A quantum dot of 20 unit cubes in three layers

Layer 1:
· · · · · ·
· · A · · ·
· B · · · ·
C D · · · ·
· · · · · ·

Layer 2:
· · E · · ·
· · F · · ·
· G H · · ·
I J K · · ·
L M · · · ·

Layer 3:
· · · · · ·
· · · · · ·
· N O · · ·
· P Q R S T
· · · · · ·

Layers are stacked along z, with x to the right and y up the page. Bound the lowest eigenvalue λ of the continuum −∇² in the union of A to T, with ψ = 0 on its surface. Then bound the probabilities of some well-occupied cubes.

Bounds, including those on probabilities, are rounded outwards (lower ones down, upper ones up). Gaps and the probabilities' ranges come from the printed bounds.

Enlarging the dot lowers λ, so the enclosing 6×5×3 box gives λ ≥ π²(1/36 + 1/25 + 1/9) ≥ 1.765. The ball of the same volume 20, with a radius just under 1.6839, lies lower too (Faber–Krahn), so λ ≥ π²/1.6839² ≥ 3.480. Along a wall-to-wall chord of length ℓ, the kinetic energy is at least π²/ℓ² per unit probability. Summed over the axis-parallel chords through a point, 1/ℓ² is 1/9 + 1/9 + 1/9 = 1/3 in J; 1/25 + 1/9 + 1/4 = 361/900 in P; 1/16 + 1/9 + 1/4 = 61/144 in K; 1/9 + 1/9 + 1/4 = 17/36 in G; 1/25 + 1/4 + 1/4 = 27/50 in Q; 1/16 + 1/4 + 1/4 = 9/16 in H; and no less in A, B, C, D, E, F, I, L, M, N, O, R, S and T. So λ ≥ π²/3 ≥ 3.289.

A plane section, which costs at least its own lowest level (certified separately), can replace two of the chords. Each cube then pays for its section and for the chord normal to it.

normal | sections and their lower bounds | a cheapest cube | λ ≥
x | BDGJMNP 3.26; AEFHKOQ 4.65; CIL 9.58; R, S, T 19.73 | P: 3.26 + π²/25 | 3.65
y | CDIJKPQRST 3.61; BGHNO 4.69; AF, LM 12.33; E 19.73 | K: 3.61 + π²/16 | 4.22
z | EFGHIJKLM 3.61; NOPQRST 4.69; BCD 9.58; A 19.73 | G: 3.61 + π²/9 | 4.70

The inscribed 2×2×2 box GHJKNOPQ gives λ ≤ 3π²/4 ≤ 7.403. A better trial state mixes the normalized ground states of four boxes, each extended by zero: u₁ on GHJKNOPQ (2×2×2, level 7.403), u₂ on BDGJNP (1×2×3, level 13.44), u₃ on CDIJ (2×1×2, level 14.81) and u₄ on IJLM (2×2×1, level 14.81). Where they overlap, (∫uᵢuⱼ, ∫∇uᵢ·∇uⱼ) is (0.486, 2.94) for u₁u₂; (0.0608, −0.150) for u₁u₃ and u₁u₄; (0.291, 1.77) for u₂u₃; (0.136, 0.151) for u₂u₄; (0.360, 2.67) for u₃u₄. These are rounded to the safe side, and ψ = 10u₁ + u₂ + u₃ + u₄ has ∫ψ² ≥ 116.726 and ∫|∇ψ|² ≤ 845.342, so λ ≤ 7.243.

Hersch's method gives each shared face its own number p, and adds p∫ψ² over that face to the energy on one side and −p∫ψ² on the other, which changes nothing in total. Each cube then separates into intervals with these Robin coefficients at their ends (∞ at walls), and λ is at least the lowest cube's level. The table gives each interval's two coefficients and its ground state, with rounded constants and coordinates measured within the cube, and adds up the exact levels, each rounded down.

cube | x ends: ground state | y | z | level ≥
A | (∞, ∞): sin(πx) | (∞, ∞): sin(πy) | (∞, −3.6): sinh(3.59z) | 9.86 + 9.86 − 12.93 = 6.79
B | (∞, ∞): sin(πx) | (−1.1, ∞): sinh(0.553(1−y)) | (∞, −1.9): sinh(1.80z) | 9.86 − 0.31 − 3.24 = 6.31
C | (∞, −1.7): sinh(1.55x) | (∞, ∞): sin(πy) | (∞, −1.4): sinh(1.14z) | −2.42 + 9.86 − 1.31 = 6.13
D | (1.7, ∞): sin(2.22(1−x)) | (∞, 1.1): sin(2.06y) | (∞, −1.8): sinh(1.68z) | 4.94 + 4.24 − 2.82 = 6.36
E | (∞, ∞): sin(πx) | (−3.6, ∞): sinh(3.59(1−y)) | (∞, ∞): sin(πz) | 9.86 − 12.93 + 9.86 = 6.79
F | (∞, ∞): sin(πx) | (−3.1, 3.6): sinh(3.10(1−y) + 1.3) | (3.6, ∞): sin(2.53(1−z)) | 9.86 − 9.61 + 6.39 = 6.64
G | (∞, 0.3): sin(1.74x) | (−0.4, ∞): sin(1.26(1−y)) | (1.9, 0.3): sin(1.23z + 0.58) | 3.03 + 1.59 + 1.52 = 6.14
H | (−0.3, ∞): sin(1.35(1−x)) | (−0.2, 3.1): sin(1.06(1−y) + 0.33) | (∞, 0.4): sin(1.79z) | 1.82 + 1.11 + 3.20 = 6.13
I | (∞, −2): sinh(1.92x) | (2, ∞): sin(2.29(1−y)) | (1.4, ∞): sin(2.15(1−z)) | −3.67 + 5.23 + 4.61 = 6.17
J | (2, 0.8): cos(1.45x − 0.94) | (2.8, 0.4): sin(1.39y + 0.46) | (1.8, 0.9): cos(1.45z − 0.89) | 2.09 + 1.93 + 2.09 = 6.11
K | (−0.8, ∞): sin(0.759(1−x)) | (∞, 0.2): sin(1.69y) | (∞, 0.2): sin(1.69z) | 0.57 + 2.85 + 2.85 = 6.27
L | (∞, −1): x | (∞, −2): sinh(1.92y) | (∞, ∞): sin(πz) | −3.67 + 9.86 = 6.19
M | (1, ∞): sin(2.03(1−x)) | (∞, −2.8): sinh(2.78y) | (∞, ∞): sin(πz) | 4.11 − 7.72 + 9.86 = 6.25
N | (∞, 0): sin(πx/2) | (−0.3, ∞): sin(1.35(1−y)) | (−0.3, ∞): sin(1.35(1−z)) | 2.46 + 1.82 + 1.82 = 6.10
O | (0, ∞): cos(πx/2) | (−0.2, ∞): sin(1.43(1−y)) | (−0.4, ∞): sin(1.26(1−z)) | 2.46 + 2.05 + 1.59 = 6.10
P | (∞, 0.2): sin(1.69x) | (∞, 0.3): sin(1.74y) | (−0.9, ∞): sin(0.542(1−z)) | 2.85 + 3.03 + 0.29 = 6.17
Q | (−0.2, 3.6): sin(1.09(1−x) + 0.30) | (∞, 0.2): sin(1.69y) | (−0.2, ∞): sin(1.43(1−z)) | 1.19 + 2.85 + 2.05 = 6.09
R | (−3.6, 3.6): exp(−3.6x) | (∞, ∞): sin(πy) | (∞, ∞): sin(πz) | −12.96 + 9.86 + 9.86 = 6.76
S | (−3.6, 3.6): exp(−3.6x) | (∞, ∞): sin(πy) | (∞, ∞): sin(πz) | −12.96 + 9.86 + 9.86 = 6.76
T | (−3.6, ∞): sinh(3.59(1−x)) | (∞, ∞): sin(πy) | (∞, ∞): sin(πz) | −12.93 + 9.86 + 9.86 = 6.79

Hence λ ≥ 6.09, set by Q, which beats the planes' 4.70. Subdividing tightens this. Each row below uses the optimal p on its grid for the lower bound, and Rayleigh–Ritz with piecewise triquadratic functions for the upper one. Graded parts grow as 1:3:5 from both ends.

parts per side | numbers p | functions | lower | upper | gap/upper | time
1 | 27 | 57 | 6.16 | 6.91 | 11% | 9 ms
2 equal | 348 | 811 | 6.42 | 6.81 | 5.7% | 40 ms
4 equal | 3312 | 8247 | 6.59 | 6.78 | 2.8% | 0.7 s
4 graded | 3312 | 8247 | 6.63 | 6.76 | 1.9% | 0.9 s
6 graded | 11772 | 29987 | 6.691 | 6.753 | 0.92% | 7.3 s

Add a potential ±v where the ground state has probability P. As a trial state it gives λ(±v) ≤ λ ± vP, so with λ ≤ 6.753, Hersch's lower bounds on λ(+v) and λ(−v) confine P.

place | v | λ(+v) ≥ | λ(−v) ≥ | proved range of P | best trial state
J | 2 | 7.020 | 6.107 | 13.3% to 32.3% | 21.2%
G | 5 | 7.176 | 5.645 | 8.4% to 22.2% | 14.2%
K | 5 | 7.063 | 5.887 | 6.2% to 17.4% | 11.2%